Casimir bounds for Mn₇ as a vertex-sharing double cubane

Sites 1, 2, 3, 5, 6, 7 are Mn²⁺ (s = 5/2); site 4 is Mn³⁺ (s = 2). H = Σ J Sᵢ·Sⱼ over 12 bonds (model values, cm⁻¹):
J = 3 on 1–2, 1–3, 2–3, 5–6, 5–7, 6–7
J = 2 on 1–4, 2–4, 3–4, 4–5, 4–6, 4–7
Bound E₀, the lowest of its 233,280 energies, by splitting H into solvable pieces.

Bounds are rounded outwards (lower ones down, upper ones up). Gaps, the slack and its shares come from the printed numbers.

If H is a sum of pieces, E₀ is at least the sum of their lowest eigenvalues. S(A) sums the spins on the sites A, so S(A)² = Σ s(s+1) + 2Σ Sᵢ·Sⱼ. Two such spins of sizes a and b, coupled to c (written a ⊗ b → c), have S(A)·S(B) = [c(c+1) − a(a+1) − b(b+1)]/2. Images are under the 72 symmetries generated by (2 3), (6 7), (5 6), (1 2) and (1 5)(2 6)(3 7).

Minimizing each bond, E₀ ≥ −6×3×(5/2)×(5/2 + 1) − 6×2×2×(5/2 + 1) = −241.5. That would need S₄·S(1,2,3,5,6,7) = −6×7 = −42, below its minimum −32.

A star is a site with some of its neighbours. A linear program shares the couplings among stars:
  0.5 S₄·S(1,2,3,5,6,7) ≥ −0.5×2×(15 + 1) = −16
  1.5 S₁·S(2,3,4) ≥ −1.5×(5/2)×(7 + 1) = −30; likewise S₂·S(1,3,4), S₃·S(1,2,4), S₅·S(4,6,7), S₆·S(4,5,7) and S₇·S(4,5,6)
Pairs in several pieces get their full J: 2×1.5 = 3 on 1–2; 1.5 + 0.5 = 2 on 1–4 (and pairs equivalent by symmetry). So E₀ ≥ −16 − 6×30 = −196. No weights do better: ⟨Sᵢ·Sⱼ⟩ = −22/3 on 1–2, 1–3, 2–3, 5–6, 5–7, 6–7; −16/3 on 1–4, 2–4, 3–4, 4–5, 4–6, 4–7 obeys all such inequalities at this energy. But it makes S(1,2,3,4)² = 32.25 + 2×(−3×22/3 − 3×16/3) = −43.75, below its minimum 0.75.

Adding triangles and tetrahedra:
  S(1,2,3,4)² ≥ (1/2)×(3/2) = 0.75; likewise S(4,5,6,7)²
  0.5 S(1,2,3)² ≥ 0.5×(1/2)×(3/2) = 0.375; likewise S(5,6,7)²
Pairs in several pieces get their full J: 2 + 1 = 3 on 1–2 (and pairs equivalent by symmetry). Subtract the squares' s(s+1) terms, 9×8.75 + 2×6 = 90.75. So E₀ ≥ 2×0.75 + 2×0.375 − 90.75 = −88.5. Bicliques such as S(1,2)·S(3,4) gain nothing.

S(A)², S(B)² and S(A)·S(B) commute, so mixed pieces are solvable too, bonded or not:
  1.35 S₄·S(1,2,3,5,6,7) + 0.45 S(1,2,3,5,6,7)² is least at 2 ⊗ 3 → 1: 1.35×(−8) + 0.45×12 = −5.4
  −0.9 S(1,2,3)·S(5,6,7) + 0.4 S(1,2,3)² + 0.4 S(5,6,7)² is least at 15/2 ⊗ 15/2 → 15: −0.9×56.25 + 0.4×63.75 + 0.4×63.75 = 0.375
  0.65 S₄·S(1,2,3) + 0.65 S(1,2,3)² is least at 2 ⊗ 3/2 → 1/2: 0.65×(−4.5) + 0.65×3.75 = −0.4875 [2 images]
Pairs in several pieces get their full J: 1.3 + 0.9 + 0.8 = 3 on 1–2; 1.35 + 0.65 = 2 on 1–4; 0.9 − 0.9 = 0 on 1–5 (and pairs equivalent by symmetry). Subtract the squares' s(s+1) terms, 9×8.75 = 78.75. So E₀ ≥ −5.4 + 0.375 − 2×0.4875 − 78.75 = −84.75.

Any state's mean energy bounds E₀ from above. A collinear state with 2, 4, 5 down frustrates 1–3, 2–4, 4–5, 6–7 and gives −4×18.75 − 4×10 + 2×10 + 2×18.75 = −57.5. In a coupled state Sᵢ acts as gᵢS(A) (projection theorem), with g = 1 at first. Joining A to B adds the energy K times the product S(A)·S(B), where K = Σ J gᵢgⱼ over the bonds between them:
  S₁ with S₂, 5/2 ⊗ 5/2 → 2: product (6 − 8.75 − 8.75)/2 = −5.75, K = 3, energy −17.25; g scales by 1/2 and 1/2.
  S(1,2) with S₃, 2 ⊗ 5/2 → 1/2: product (0.75 − 6 − 8.75)/2 = −7, K = 2×3×(1/2) = 3, energy −21; g scales by (6 − 7)/0.75 = −4/3 and 7/3.
  S₆ with S₇, 5/2 ⊗ 5/2 → 4: product (20 − 8.75 − 8.75)/2 = 1.25, K = 3, energy 3.75; g scales by 1/2 and 1/2.
  S₅ with S(6,7), 5/2 ⊗ 4 → 3/2: product (3.75 − 8.75 − 20)/2 = −12.5, K = 2×3×(1/2) = 3, energy −37.5; g scales by (8.75 − 12.5)/3.75 = −1 and 2.
  S(1,2,3) with S(5,6,7), 1/2 ⊗ 3/2 → 2: product (6 − 0.75 − 3.75)/2 = 0.75, K = 0, energy 0; g scales by (0.75 + 0.75)/6 = 1/4 and 3/4.
  S(1,2,3,5,6,7) with S₄, 2 ⊗ 2 → 0: product (0 − 6 − 6)/2 = −6, K = 2×2×(−1/6) + 2×(7/12) + 2×(−3/4) + 2×2×(3/4) = 2, energy −12.
So E₀ ≤ −17.25 − 21 + 3.75 − 37.5 − 12 = −84, with S = 0.

method | certified E₀ | relative gap to −84.000
12 bonds | ≥ −241.500 | 188%
+ 81 stars | ≥ −196.000 | 133%
+ 10 triangles and tetrahedra | ≥ −88.500 | 5.4%
+ 6 bicliques | ≥ −88.500 | 5.4%
4 pieces as above | ≥ −84.750 | 0.89%
SDP, ⟨O†O⟩ ≥ 0 for O linear in the spins (3 moments, <0.1 s) | ≥ −86.751 | 3.3%
SDP, O quadratic (19 moments, <0.1 s) | ≥ −84.751 | 0.89%
collinear | ≤ −57.500 | 32%
coupled | ≤ −84.000 | 0
matrix-product state (4 multiplets kept, S = 0, 0.8 s) | ≤ −83.9999 | <0.001%

Uncertified ⟨Sᵢ·Sⱼ⟩, averaged over images, in the matrix-product state (coupled state in brackets): −4.00 (−4.00) on 1–2, −1.00 (−1.00) on 1–4. The last split's slack, −84 + 84.75 = 0.75, divides among its pieces by how far their means in that state (from unrounded correlations) exceed their minima:
piece | mean | minimum | share with images
−0.9 S(1,2,3)·S(5,6,7) + 0.4 S(1,2,3)² + 0.4 S(5,6,7)² | 1.125 | 0.375 | 100%
1.35 S₄·S(1,2,3,5,6,7) + 0.45 S(1,2,3,5,6,7)² | −5.4 | −5.4 | 0%
0.65 S₄·S(1,2,3) + 0.65 S(1,2,3)² | −0.4875 | −0.4875 | 0%